A sum of squares for the Majorana–Hubbard model on a tree of eight sites

The γᵢ are Hermitian, with γᵢγⱼ + γⱼγᵢ = 2δᵢⱼ, and act on 16 states, of both fermion parities. A string is a Hermitian product such as iγ₁γ₂, and squares to 1. Enclose the lowest eigenvalue E₀ of
  (a) H = 3iγ₁γ₂ + 3iγ₂γ₃ − iγ₂γ₄ − 2iγ₄γ₅ − 2iγ₄γ₆ + 3iγ₆γ₇ + 3iγ₇γ₈ − γ₁γ₂γ₄γ₆
  (b) H = 2iγ₁γ₂ + 2iγ₂γ₃ + 2iγ₂γ₄ + 2iγ₄γ₅ + 2iγ₄γ₆ + 2iγ₆γ₇ + 2iγ₇γ₈ + γ₁γ₂γ₄γ₅

Bounds are rounded outwards (lower ones down, upper ones up). Unless stated otherwise, percentages come from the rounded numbers as printed.

(a) Giving each term its own lowest eigenvalue, E₀ ≥ −18. The aim is to write the energy as a constant plus squares A†A, whose means cannot be negative. Take
  A₁ = 5 − 4iγ₁γ₂ − 10iγ₄γ₆ − 8γ₅γ₆ + 3γ₆γ₈
    A₁†A₁ = 214 − 40iγ₁γ₂ − 100iγ₄γ₆ − 80γ₁γ₂γ₄γ₆ − 160iγ₄γ₅ − 60iγ₄γ₈
  A₂ = 4 + 3iγ₆γ₇ + 3iγ₇γ₈ − γ₄γ₇
    A₂†A₂ = 35 + 24iγ₆γ₇ + 24iγ₇γ₈ − 6iγ₄γ₆ + 6iγ₄γ₈
  A₃ = 2 − 10iγ₂γ₄ − 7γ₁γ₄ + 6γ₃γ₄
    A₃†A₃ = 189 − 40iγ₂γ₄ + 140iγ₁γ₂ + 120iγ₂γ₃
Let W = A₁†A₁ + 10A₂†A₂ + 2A₃†A₃, and compare it with the energy term by term:
operator | coefficient in W | in 80H
iγ₁γ₂ | −40 + 2·140 = 240 | 240
iγ₂γ₃ | 2·120 = 240 | 240
iγ₂γ₄ | 2·(−40) = −80 | −80
iγ₄γ₅ | −160 | −160
iγ₄γ₆ | −100 + 10·(−6) = −160 | −160
iγ₆γ₇ | 10·24 = 240 | 240
iγ₇γ₈ | 10·24 = 240 | 240
γ₁γ₂γ₄γ₆ | −80 | −80
iγ₄γ₈ | −60 + 10·6 = 0 | 0
1 | 214 + 10·35 + 2·189 = 942 | 0
So 80H = W − 942. As ⟨W⟩ ≥ 0, E₀ ≥ −11.775.

For an upper bound, start from the uniform mixture with iγ₁γ₂ = iγ₆γ₇ = −1, iγ₄γ₅ = 1. With c = cos θ and s = sin θ, U = exp(iθG/2) has U†PU = cP + i·sPG if P anticommutes with G. Apply U in turn for
  G = iγ₁γ₃, c₁ = 21/29, s₁ = −20/29
  G = iγ₆γ₈, c₂ = 21/29, s₂ = −20/29
  G = iγ₅γ₆, c₃ = 4/5, s₃ = 3/5
Only products of the fixed strings have nonzero means in the starting state, so ⟨iγ₁γ₂⟩ = −c₁ = −21/29, ⟨iγ₂γ₃⟩ = s₁ = −20/29, ⟨iγ₂γ₄⟩ = 0, ⟨iγ₄γ₅⟩ = c₃ = 4/5, ⟨iγ₄γ₆⟩ = s₃ = 3/5, ⟨iγ₆γ₇⟩ = −c₂c₃ = −84/145, ⟨iγ₇γ₈⟩ = s₂ = −20/29, ⟨γ₁γ₂γ₄γ₆⟩ = c₁s₃ = 63/145. This gives ⟨H⟩ = 3·(−21/29) + 3·(−20/29) − 2·(4/5) − 2·(3/5) + 3·(−84/145) + 3·(−20/29) − 63/145 = −1636/145 ≤ −11.2827.

Hence −11.775 ≤ E₀ ≤ −11.2827, a gap of 4.4% of the trial energy's depth below the spectrum's mean (at 0). Numerically (uncertified) E₀ ≈ −11.6664, so the upper bound has 78% of the slack. Of the unrounded lower bound's slack in the ground state, in shares rounded to add up, the squares in turn hold 82%, 7%, 11%.

(b) Term by term, E₀ ≥ −15. Take
  A₁ = 4 + 3iγ₆γ₇ + 3iγ₇γ₈ + γ₄γ₇
    A₁†A₁ = 35 + 24iγ₆γ₇ + 24iγ₇γ₈ + 6iγ₄γ₆ − 6iγ₄γ₈
  A₂ = 1 − 2iγ₄γ₅ + 4γ₁γ₂γ₄γ₅ − iγ₁γ₅ + 2iγ₁γ₃γ₄γ₅
    A₂†A₂ = 26 − 4iγ₄γ₅ + 8γ₁γ₂γ₄γ₅ − 2iγ₁γ₅ + 16iγ₁γ₂ + 8iγ₂γ₄ + 16iγ₂γ₃
  A₃ = 6γ₄ − 2iγ₂ + 5iγ₅ + 3iγ₆ + iγ₈
    A₃†A₃ = 75 + 24iγ₂γ₄ + 60iγ₄γ₅ + 36iγ₄γ₆ + 12iγ₄γ₈
Let W = 2A₁†A₁ + 3A₂†A₂ + A₃†A₃:
operator | in W | in 24H
iγ₁γ₂ | 3·16 = 48 | 48
iγ₂γ₃ | 3·16 = 48 | 48
iγ₂γ₄ | 3·8 + 24 = 48 | 48
iγ₄γ₅ | 3·(−4) + 60 = 48 | 48
iγ₄γ₆ | 2·6 + 36 = 48 | 48
iγ₆γ₇ | 2·24 = 48 | 48
iγ₇γ₈ | 2·24 = 48 | 48
γ₁γ₂γ₄γ₅ | 3·8 = 24 | 24
iγ₄γ₈ | 2·(−6) + 12 = 0 | 0
iγ₁γ₅ | 3·(−2) = −6 | 0
1 | 2·35 + 3·26 + 75 = 223 | 0
So 24H = W − 223 + 6iγ₁γ₅. As ⟨W⟩ ≥ 0 and no string's mean exceeds 1 in size, E₀ ≥ (−223 − 6)/24 = −229/24 ≥ −9.5417.

For an upper bound, start from the uniform mixture with iγ₁γ₂ = iγ₄γ₅ = iγ₇γ₈ = −1. Apply U in turn for
  G = iγ₆γ₈, c₁ = 21/29, s₁ = 20/29
  G = γ₁γ₃γ₄γ₅, c₂ = 4/5, s₂ = −3/5
  G = iγ₅γ₆, c₃ = 12/13, s₃ = 5/13
  G = iγ₂γ₅, c₄ = 12/13, s₄ = 5/13
Then ⟨iγ₁γ₂⟩ = −c₂c₄ = −48/65, ⟨iγ₂γ₃⟩ = s₂c₄ = −36/65, ⟨iγ₂γ₄⟩ = −c₃s₄ = −60/169, ⟨iγ₄γ₅⟩ = −c₃c₄ = −144/169, ⟨iγ₄γ₆⟩ = −s₃ = −5/13, ⟨iγ₆γ₇⟩ = −s₁c₃ = −240/377, ⟨iγ₇γ₈⟩ = −c₁ = −21/29, ⟨γ₁γ₂γ₄γ₅⟩ = −c₂c₃ = −48/65. This gives ⟨H⟩ = 2·(−48/65) + 2·(−36/65) + 2·(−60/169) + 2·(−144/169) + 2·(−5/13) + 2·(−240/377) + 2·(−21/29) − 48/65 ≤ −9.2279.

Hence −9.5417 ≤ E₀ ≤ −9.2279, a gap of 3.4% of the trial energy's depth below the spectrum's mean (at 0). Numerically E₀ ≈ −9.3966, so the upper bound has 54% of the slack. The squares hold 3%, 15%, 9%, and the leftover terms 73%.